H₅⁴⁺ as an even chain of five: a lower bound from the local energy, built term by term

An electron moves around these fixed nuclei, with positions (x, y, z) in bohr:
  1: charge 1 at (0, 0, −8)
  2: charge 1 at (0, 0, −4)
  3: charge 1 at (0, 0, 0)
  4: charge 1 at (0, 0, 4)
  5: charge 1 at (0, 0, 8)
E is the ground-state energy. In atomic units, without the constant repulsion between the nuclei, H = −∇²/2 + V, where V is the sum over the nuclei of −(charge)/(distance from the nucleus). Write Δ for ∇².
A variational calculation with many Gaussians gives E ≈ −1.2804 (computed). The task is to prove a lower bound without a basis set.

Terms that are alike share a coefficient, and are written as sums:
  Σ is over all the nuclei
  Σ_A is over nuclei 1 and 5
  Σ_B is over nuclei 2 and 4
  Σ_C is over nucleus 3
  Σ_K is over the pairs (1, 2) and (5, 4), 4.0 apart
  Σ_L is over the pairs (2, 3) and (4, 3), 4.0 apart
Inside a sum, a is the electron's distance from the first nucleus and b from the second. So |∇a| = 1 and Δa = 2/a, and c = ∇a·∇b is the cosine of the angle between the directions to the two nuclei. Also r² = x² + y² + z².

The local energy of φ = exp(−S) is
  W = Hφ/φ = V + ΔS/2 − |∇S|²/2.
For any state ψ, integration by parts gives ⟨ψ|H − W|ψ⟩ = ∫|∇ψ − ψ∇φ/φ|²/2 ≥ 0, so E ≥ inf W (Barta's inequality). Here S must be finite inside the region. It may have cusps, but no kink across a surface, which would add a delta function to W. W is concave in the coefficients of S, so optimizing them is a convex problem with one constraint for each configuration, and only a few constraints are active. Adding a multiple of f to S changes W at the rate Δf/2 − ∇S·∇f. It can raise the best bound by at most its coefficient times the sum of these rates, weighted by the active constraints' Lagrange multipliers. Limits are for ε → 0⁺. Where W diverges, the constraint is that its leading coefficient is not negative, and the rates are those of that coefficient. The rates use the printed coefficients. Multipliers and optimized values are only computed. The multipliers add up to 1, apart from those where W diverges, and negligible ones are left out. “Proved” means that W ≥ the bound was verified for all configurations by interval arithmetic on boxes, with 1/r as a coordinate far away, and with each pole bounded through its coefficient. Proved bounds are rounded down, and the gaps and their percentages come from the bounds and E as printed.

Start with S = α Σ_A(a) + β Σ_B(a) + γ Σ_C(a), a product of orbitals on all the nuclei. W's poles at the nuclei must not be negative, so α ≥ 1, β ≥ 1 and γ ≥ 1. But far away all the ∇a are parallel, so |∇S|² tends to at least 25, and the best bound is only −25/2. S needs each cusp only near its own nucleus.

Each new term comes from a scan of simple ones, with additive constants sized from the variational calculation. Every candidate in turn is added, with all the coefficients roughly optimized, and one is picked by how close its bound comes to the computed E, with a penalty for a long formula. The other candidates shown are sampled afterwards, favouring those that gain, but leaving out any that beat it or nearly tie. Pairs of the candidates shown are tried too, though some may be skipped. A pair is kept only if it looks clearly better than those tried that include the term picked and have no tiny coefficient. The search also tries dropping a term that it added earlier. These tries are reported only when they are adopted.

Round 1. About 160 candidates are tried for a term δf, including these:
  f = ln(Σ_A(exp(−0.8a)) + Σ_B(exp(−0.8a)) + 1.5 Σ_C(exp(−0.8a))).
  f = Σ_K(b/(0.5 + a)), Δf = Σ_K(2/(b(0.5 + a)) − 2b/(a(0.5 + a)²) − 2c/(0.5 + a)² + 2b/(0.5 + a)³).
  f = 1/(0.5 + r²), Δf = 8r²/(0.5 + r²)³ − 6/(0.5 + r²)².
  f = Σ_K(b/(1 + a)), Δf = Σ_K(2/(b(1 + a)) − 2b/(a(1 + a)²) − 2c/(1 + a)² + 2b/(1 + a)³).
  f = Σ_K(1/(a² + b²)), Δf = Σ_K(−12/(a² + b²)² + 8a²/(a² + b²)³ + 8b²/(a² + b²)³ + 16abc/(a² + b²)³).
With all the coefficients optimized again:
  f | best δ | bound
  ln(Σ_A(exp(−0.8a)) + Σ_B(exp(−0.8a)) + 1.5 Σ_C(exp(−0.8a))) | −1.3 | −1.299
  Σ_K(b/(0.5 + a)) | −0.37 | −5.530
  1/(0.5 + r²) | no gain (meaning under about 1% of what is left to gain)
  Σ_K(b/(1 + a)) | −0.65 | −5.473
  Σ_K(1/(a² + b²)) | no gain
Keep ln(Σ_A(exp(−0.8a)) + Σ_B(exp(−0.8a)) + 1.5 Σ_C(exp(−0.8a))), so that S = α Σ_A(a) + β Σ_B(a) + γ Σ_C(a) + δ ln(Σ_A(exp(−0.8a)) + Σ_B(exp(−0.8a)) + 1.5 Σ_C(exp(−0.8a))).
With δ = −1.33, γ = −0.006, β = 0.04 and α = 0.13, E ≥ −1.2994 is proved, which leaves a gap of 0.019 to the computed E.
At the optimum, the active constraints are:
  (1) (0.9, 0, 4), 0.90 from nucleus 4: multiplier 0.76
  (2) (1.3, 0, 0), 1.3 from nucleus 3: multiplier 0.24
  (3) (ε, 0, 0), on nucleus 3: εW → γ − 0.757δ − 1 (to three digits), multiplier 0.09

Round 2. About 160 candidates are tried for a term ηf, including these:
  f = Σ_L((a − b)²/(a + b)²), Δf = Σ_L(4(a − b)/(a(a + b)²) − 4(a − b)/(b(a + b)²) + 4(1 − c)/(a + b)² − 4(a − b)²/(a(a + b)³) − 4(a − b)²/(b(a + b)³) + 12(1 + c)(a − b)²/(a + b)⁴).
  f = ln(Σ(exp(−0.5a))), for which, with m for the sum, ∇m = Σ((−0.5 exp(−0.5a))∇a), Δm = Σ((0.25 − 1/a) exp(−0.5a)) and Δf = Δm/m − |∇m|²/m².
  f = Σ_K((a − b)⁴), Δf = Σ_K(8(a − b)³/a − 8(a − b)³/b + 24(1 − c)(a − b)²).
  f = Σ_C(√(0.5 + a²)), Δf = Σ_C(3/√(0.5 + a²) − a²/((0.5 + a²)√(0.5 + a²))).
  f = Σ_A(ln(5 + a)), Δf = Σ_A(2/(a(5 + a)) − 1/(5 + a)²).
One more from the sample is left out, because its weighted sum of rates is unreliable.
With all the coefficients optimized again:
  f | rates at (1), (2), (3) | weighted sum | best η | bound
  Σ_L((a − b)²/(a + b)²) | 0.145, 0.377, −2.00 | 0.021 | no gain
  ln(Σ(exp(−0.5a))) | 0.014, 0.15, −0.38 | 0.012 | 0.18 | −1.2967
  Σ_K((a − b)⁴) | 94, 23, 0 | 77 | 0.00012 | −1.2968
  Σ_C(√(0.5 + a²)) | −0.045, −0.16, 0 | −0.073 | −0.0097 | −1.2983
  Σ_A(ln(5 + a)) | −0.0013, −0.012, 0 | −0.0039 | −0.89 | −1.2955
Keep Σ_A(ln(5 + a)), so that S = α Σ_A(a) + β Σ_B(a) + γ Σ_C(a) + δ ln(Σ_A(exp(−0.8a)) + Σ_B(exp(−0.8a)) + 1.5 Σ_C(exp(−0.8a))) + η Σ_A(ln(5 + a)).
With η = −0.9, δ = −1.36, γ = −0.029, β = 0.02 and α = 0.24, E ≥ −1.2959 is proved, which leaves a gap of 0.016.
At the optimum, the active constraints are:
  (1) (1.2, 0, 0.9), 1.5 from nucleus 3: multiplier 0.946
  (2) (0.7, 0, 4.3), 0.76 from nucleus 4: multiplier 0.03
  (3) (0, 0, 4.3), 0.30 from nucleus 4: multiplier 0.02
  (4) (0, 0, 12.2), 4.2 from nucleus 5: multiplier 0.004
  (5) (ε, 0, 0), on nucleus 3: εW → γ − 0.757δ − 1 (to three digits), multiplier 0.26

Round 3. About 160 candidates are tried for a term ζf, including these:
  f = Σ_L(ab/(a + b)), Δf = Σ_L(2a/(b(a + b)) + 2b/(a(a + b)) + 2c/(a + b) − 2a(2 + c)/(a + b)² − 2b(2 + c)/(a + b)² + 4ab(1 + c)/(a + b)³).
  f = ln(Σ_A(exp(−a)) + Σ_B(exp(−a)) + 2 Σ_C(exp(−a))).
  f = ln(Σ_A(exp(−1.2a)) + 2 Σ_B(exp(−1.2a)) + Σ_C(exp(−1.2a))).
  f = Σ_L(a/(0.5 + b)), Δf = Σ_L(2/(a(0.5 + b)) − 2a/(b(0.5 + b)²) − 2c/(0.5 + b)² + 2a/(0.5 + b)³).
  f = 1/Σ(1/(0.5 + a)), for which, with m for the sum, ∇m = Σ((−1/(0.5 + a)²)∇a), Δm = Σ(2/(0.5 + a)³ − 2/(a(0.5 + a)²)) and Δf = 2|∇m|²/m³ − Δm/m².
  f = ln(Σ_A(exp(−0.5a)) + 0.7 Σ_B(exp(−0.5a)) + Σ_C(exp(−0.5a))).
One more from the sample is left out, because its weighted sum of rates is unreliable.
With all the coefficients optimized again:
  f | rates at (1), (2), (3), (4), (5) | weighted sum | best ζ | bound
  Σ_L(ab/(a + b)) | −0.45, −0.10, 1.4, −1.4, 2.0 | 0.11 | 0.0074 | −1.2951
  ln(Σ_A(exp(−a)) + Σ_B(exp(−a)) + 2 Σ_C(exp(−a))) | 0.298, −0.199, −2.11, 1.21, −0.982 | −0.017 | −0.071 | −1.2950
  ln(Σ_A(exp(−1.2a)) + 2 Σ_B(exp(−1.2a)) + Σ_C(exp(−1.2a))) | 0.445, −0.326, −2.72, 1.45, −1.16 | 0.061 | 0.0069 | −1.2951
  Σ_L(a/(0.5 + b)) | 1.4, 0.13, 0.58, −0.0074, −32 | −7.0 | −0.00041 | −1.2942
  1/Σ(1/(0.5 + a)) | −0.10, −0.017, 0.83, −0.34, 0.56 | 0.066 | 0.011 | −1.2951
  ln(Σ_A(exp(−0.5a)) + 0.7 Σ_B(exp(−0.5a)) + Σ_C(exp(−0.5a))) | 0.123, −0.0487, −0.765, 0.610, −0.408 | −0.0040 | no gain
Keep Σ_L(a/(0.5 + b)), so that S = α Σ_A(a) + β Σ_B(a) + γ Σ_C(a) + δ ln(Σ_A(exp(−0.8a)) + Σ_B(exp(−0.8a)) + 1.5 Σ_C(exp(−0.8a))) + η Σ_A(ln(5 + a)) + ζ Σ_L(a/(0.5 + b)).
With ζ = −0.0004, η = −0.9, δ = −1.36, γ = −0.039, β = 0.02 and α = 0.245, E ≥ −1.2948 is proved, which leaves a gap of 0.014.
The search went further, but those steps are left out, as each gained little or was not proved.

In all, S = 0.245 Σ_A(a) + 0.02 Σ_B(a) − 0.039 Σ_C(a) − 1.36 ln(Σ_A(exp(−0.8a)) + Σ_B(exp(−0.8a)) + 1.5 Σ_C(exp(−0.8a))) − 0.9 Σ_A(ln(5 + a)) − 0.0004 Σ_L(a/(0.5 + b))
gives E ≥ −1.2948. The gap is 1.1% of the binding energy, −E.